A ground-state bootstrap for a spin-½ chain with XXZ, ZXX, X and Z terms

Each site n ∈ ℤ has a spin ½, with Pauli matrices Xₙ, Yₙ, Zₙ, and

H = Σₙ [XₙXₙ₊₁Zₙ₊₂ + ZₙXₙ₊₁Xₙ₊₂ + 0.75 Xₙ + Zₙ].

Without a trial state, bound ⟨ZₙXₙ₊₁Xₙ₊₂⟩ and the energy per site, e, in every translation-invariant ground state.

Bounds are rounded outwards (lower ones down, upper ones up). Widths and percentages come from the printed bounds.

A ground state is stationary and no local operator A can lower its energy, so ⟨[H, A]⟩ = 0 and ⟨A†[H, A]⟩ ≥ 0. Here

[H, Xₙ] = 2i(Yₙ + Xₙ₋₂Xₙ₋₁Yₙ + YₙXₙ₊₁Xₙ₊₂),
[H, Yₙ] = 2i(−Xₙ + 0.75Zₙ − Xₙ₋₂Xₙ₋₁Xₙ + Zₙ₋₂Xₙ₋₁Zₙ + Xₙ₋₁ZₙZₙ₊₁ + Zₙ₋₁ZₙXₙ₊₁ − XₙXₙ₊₁Xₙ₊₂ + ZₙXₙ₊₁Zₙ₊₂),
[H, Zₙ] = 2i(−0.75Yₙ − Zₙ₋₂Xₙ₋₁Yₙ − Xₙ₋₁YₙZₙ₊₁ − Zₙ₋₁YₙXₙ₊₁ − YₙXₙ₊₁Zₙ₊₂).

A semidefinite program over locally translation-invariant density matrices on four spins gives only ⟨ZₙXₙ₊₁Xₙ₊₂⟩ ≤ 0.708. Each line adds one equation, or the real part of one inequality, rescaled and with its strings translated to the origin. It was picked for its gain and brevity, from up to 12 violated ones tried at that step. Its value at the previous optimum and the program's new bound follow.
- A = 3Z₁X₂ − iZ₁Y₂: ⟨33X₁ + 40Z₁ + 24X₁X₂ + 18X₁Z₂ + 40X₁X₂Z₃ + 120Z₁X₂X₃ + 24Z₁X₂X₃Z₄⟩ ≤ −24 (was 84.85), and now ⟨ZₙXₙ₊₁Xₙ₊₂⟩ ≤ 0.209.
- A = 2X₁ − Z₁ + 2iY₁X₂: ⟨53X₁ − 22Z₁ − 16X₁X₂X₃ − 56X₁X₂Z₃ − 8X₁Z₂Z₃ − 88Z₁X₂X₃ − 16Z₁X₂Z₃ − 8Z₁Z₂X₃ + 32X₁X₂X₄ + 16Z₁X₂X₄⟩ ≥ 0 (was −13.30), and now ⟨ZₙXₙ₊₁Xₙ₊₂⟩ ≤ 0.201.
- A = 2Z₁X₂ − iZ₁Y₂: ⟨9X₁ + 10Z₁ + 8X₁X₂ + 6X₁Z₂ + 10X₁X₂Z₃ + 30Z₁X₂X₃ + 8Z₁X₂X₃Z₄⟩ ≤ −8 (was −7.22), and now ⟨ZₙXₙ₊₁Xₙ₊₂⟩ ≤ 0.195.
- A = Y₁Z₂: ⟨3Y₁Y₂ − 3Z₁Z₂ + 4X₁X₂X₃Z₄ + 4Y₁Y₂X₃Z₄ − 4Z₁X₂Z₃Z₄⟩ = 0 (was 1.64), and now ⟨ZₙXₙ₊₁Xₙ₊₂⟩ ≤ 0.187.

Starting afresh from e ≤ 2.162:
- A = 2Y₁X₂ − iY₁Y₂: ⟨9X₁ + 20Z₁ + 8X₁X₂ + 6X₁Z₂ + 8Z₁Z₂ + 20X₁X₂Z₃ + 36Z₁X₂X₃ + 8X₁X₂Z₃Z₄ + 8Z₁X₂X₃Z₄⟩ ≤ −8 (was 62.31), and now e ≤ 0.405.
- A = Y₁ − 2Y₁Z₂: ⟨27X₁ + 20Z₁ − 16X₁X₂ − 12X₁Z₂ − 16Z₁Z₂ + 60X₁X₂Z₃ + 28Z₁X₂X₃ − 16X₁X₂Z₃Z₄ − 16Z₁X₂X₃Z₄⟩ ≤ 0 (was 44.14), and now e ≤ 0.165.
- A = X₁ − 2Z₁ − 2iY₁X₂: ⟨44X₁ + 53Z₁ + 8X₁X₂X₃ + 34X₁X₂Z₃ + 4X₁Z₂Z₃ + 50Z₁X₂X₃ + 8Z₁X₂Z₃ + 4Z₁Z₂X₃ + 8X₁X₂X₄ + 16Z₁X₂X₄⟩ ≤ 0 (was 20.39), and now e ≤ 0.103.
The short conditions tried left ⟨ZₙXₙ₊₁Xₙ₊₂⟩ ≥ −0.708 almost or wholly unchanged.

The state may be averaged over complex conjugation and over the Pauli strings that commute with H, which settles many equations. With the remaining ones that fit the window (for single strings A within it), and the inequalities of all A on k adjacent spins, the bounds are as follows. Widths are those of e, relative to the estimate |e| ≈ 2.06551 from the trial state below.

spins | k | equations | ⟨ZₙXₙ₊₁Xₙ₊₂⟩ | e | width / |e| | time
3 | 1 | 1 | −1 to 0.480 | −2.370 to 0.126 | 121% | 0.08 s
4 | 2 | 5 | −0.708 to 0.011 | −2.162 to −0.186 | 96% | 0.1 s
5 | 3 | 22 | −0.482 to −0.417 | −2.0782 to −1.659 | 20% | 2 s
6 | 3 | 94 | −0.460 to −0.425 | −2.070 to −1.835 | 11% | 31 s

A matrix-product state of bond dimension 32 has ⟨ZₙXₙ₊₁Xₙ₊₂⟩ = −0.4526 and proves e ≤ −2.06551. On five spins:

conditions | ⟨ZₙXₙ₊₁Xₙ₊₂⟩
equations only | −0.549 to 0.549
equations, k = 1 | −0.549 to 0.260
equations, k = 2 | −0.537 to −0.066
equations, k = 3 | −0.482 to −0.417
e ≤ −2.06551 only | −0.487 to −0.437
equations, k = 3, e ≤ −2.06551 | −0.468 to −0.450

The interval from commutators, of width 0.065, is 1.3 times wider than the one from the trial energy, of width 0.050. On five spins positivity alone gives e ≥ −2.0784, and commutators raise that to −2.0782, closing about 2% of its gap to −2.06551. Without a trial state, the best bounds are −0.460 ≤ ⟨ZₙXₙ₊₁Xₙ₊₂⟩ ≤ −0.425 and −2.070 ≤ e ≤ −1.835. They come from the first table's row for six spins. The programs' certificates are not printed.